Ground state of 3 logarithmic charges on the interval (−2, 3) beside 3 fixed charges

3 classical unit charges move on the interval (−2, 3), with the pair energy −ln|x − x′|. Each also has the energy U(x) = −(1/2) ln|x + 2| − 2 ln|x| − (3/2) ln|x − 3|, from a charge 1/2 fixed at −2, a charge 2 fixed at 0 and a charge 3/2 fixed at 3. Find the lowest energy E₀, and how many charges lie on each side of 0.

Bounds, including the cost of any other n, are rounded outwards (lower ones down, upper ones up). Gaps come from the printed bounds.

With the order fixed, and the number n of charges left of 0, every term is convex, so the energy lies above its tangent plane and a stationary point is that sector's minimum. Following Stieltjes, let y = Π(x − x_i). The force on x_i from the other mobile charges is y″/(2y′), and must equal U′ = −(1/2)/(x + 2) − 2/x − (3/2)/(x − 3). So (x³ − x² − 6x)y″ + (8x² − x − 24)y′ vanishes at all 3 zeros of y, and is a multiple of y. The leading power fixes the factor as 30x + λ, with λ still free.

Moving 30xy to the left leaves a tridiagonal eigenvalue problem for λ:
1 ↦ −30x
x ↦ −22x² − x − 24
x² ↦ −12x³ − 4x² − 60x
x³ ↦ −9x³ − 108x²
The leading minors of λ minus this matrix, by the three-term recursion, are
λ
λ² + λ − 720
λ³ + 5λ² − 2036λ − 2880
λ⁴ + 14λ³ − 3287λ² − 22500λ + 907200

The last has 4 real roots. Each gives a y with a different n, as isolating its zeros in interval arithmetic shows, so every sector is covered. Σx and E use the unrounded zeros.
λ | Σx | zeros | n | E, at least
−58.887 | −4.157 | −1.891, −1.459, −0.807 | 3 | −5.7161
−20.948 | −0.996 | −1.847, −1.233, 2.084 | 2 | −9.227344
14.259 | 1.938 | −1.753, 1.359, 2.332 | 1 | −9.0604
51.577 | 5.048 | 0.861, 1.712, 2.474 | 0 | −5.1196
Each sector attains its E, so −9.227344 ≤ E₀ ≤ −9.227343, with n = 2. Any other n costs at least 0.16 more. For n = 2, y ≈ x³ + 0.9957x² − 4.142x − 4.746.

Cluster bounds, for comparison. Averaging over all subsets of m charges, E is 6/(m(m − 1)) times the mean energy of a subset in the weaker field tU, with t = (m − 1)/2. The same equation gives a subset's minimum. The last column is the gap per pair, relative to the unit coupling.
m | t | best positions | minimum | factor | lower bound | gap
2 | 1/2 | −1.748, 2.07 | −3.74594 | 3 | −11.238 | 67%